The hyperfine ground state of a donor with 11 nuclei

A spin 1/2, S₁, has H = Σ A S₁·I (model values, MHz) with 1 × ²⁰⁹Bi (I = 9/2, A = 5), 4 × ²⁹Si (I = 1/2, A = 3) and 6 × ²⁹Si (I = 1/2, A = 1). Bound the lowest energy E₀.

Bounds are rounded outwards (lower ones down, upper ones up), term by term in the sums for δ. Errors come from the printed bounds.

E₀ is at least the sum of the minima of H's parts, and for spins a ≤ b a dot product lies between −a(b+1) and ab. Nucleus by nucleus, E₀ ≥ −5×(1/2)×(9/2 + 1) − 4×3×(1/2)×(1/2 + 1) − 6×1×(1/2)×(1/2 + 1) = −27.25.

Call the groups' total spins S₂ to S₄. A star of bonds has no sign problem, so by Perron–Frobenius the ground state has each at its largest size, K = 9/2 for S₂, 4×1/2 = 2 for S₃ and 6×1/2 = 3 for S₄. Lieb–Mattis gives its total spin, S = |9/2 + 2 + 3 − 1/2| = 9. The collinear state gives E₀ ≤ −(1/2)×(5×9/2 + 3×2 + 1×3) = −15.75, and group by group E₀ ≥ −5×(1/2)×(9/2 + 1) − 3×(1/2)×(2 + 1) − 1×(1/2)×(3 + 1) = −20.25.

Slice the couplings into nested layers, each with one coupling to a sum of spins S(…):
  2 S₁·S₂ ≥ −2×(1/2)×(9/2 + 1) = −5.5
  2 S₁·S(2,3) ≥ −2×(1/2)×(13/2 + 1) = −7.5
  S₁·S(2,3,4) ≥ −1×(1/2)×(19/2 + 1) = −5.25
So E₀ ≥ −18.25.

For spin 1/2 and A > 0 the ground state has every group up and the central spin down, mixed with single flip-flops. Its energy is −ΣAK/2 − δ, where the secular equation reads δ = Σ A²K/(2ΣAK + 2δ − A). Here 2ΣAK = 63 and A²K = 5²×9/2 = 112.5, 3²×2 = 18, 1²×3 = 3. The right side falls with δ, so upper and lower bounds alternate, starting from half the largest A:
  δ ≤ 2.5 gives δ ≥ 112.5/63 + 18/65 + 3/67 ≥ 1.785 + 0.276 + 0.044 = 2.105
  δ ≥ 2.105 gives δ ≤ 112.5/62.21 + 18/64.21 + 3/66.21 ≤ 1.809 + 0.281 + 0.046 = 2.136
  δ ≤ 2.136 gives δ ≥ 112.5/62.272 + 18/64.272 + 3/66.272 ≥ 1.8065 + 0.28 + 0.0452 = 2.1317
  δ ≥ 2.1317 gives δ ≤ 112.5/62.2634 + 18/64.2634 + 3/66.2634 ≤ 1.8069 + 0.2801 + 0.0453 = 2.1323
So E₀ ≥ −(63/4 + 2.1323) = −17.8823, and E₀ ≤ −17.8817.

From above, couple spins of sizes a and b to c (a ⊗ b → c), step by step. In a coupled state Sᵢ acts as gᵢS(X) (projection theorem), with g = 1 at first. Joining X to Y adds the energy G times the product S(X)·S(Y), where G = Σ A gᵢgⱼ over the bonds between them:
  Align S(2,3) to 13/2: g = 4/13 for spin 2 and 9/13 for spin 9/2.
  S₁ with S(2,3), 1/2 ⊗ 13/2 → 6: product (42 − 0.75 − 48.75)/2 = −3.75, G = 5×(9/13) + 3×(4/13) = 57/13, energy −855/52; g scales by (0.75 − 3.75)/42 = −1/14 and 15/14.
  S(1,2,3) with S₄, 6 ⊗ 3 → 9: product (90 − 42 − 12)/2 = 18, G = 1×(−1/14) = −1/14, energy −9/7.
So E₀ ≤ −855/52 − 9/7 = −6453/364, with S = 9.

Diagonalizing 4 states certifies −17.88218 ≤ E₀ ≤ −17.88217 MHz. Measured from the upper end, and relative to the 2.13217 that it gains below the collinear state, the errors are 439% for nuclei, 111% for groups, 17% for layers, <0.01% for δ's lower bound on E₀ and 7.2% for the coupled state. At total Sᶻ = 9, ⟨Sᶻ⟩ ≈ −0.436 for S₁, 4.446 for S₂, 1.992 for S₃ and 2.999 for S₄, which add up to it apart from rounding.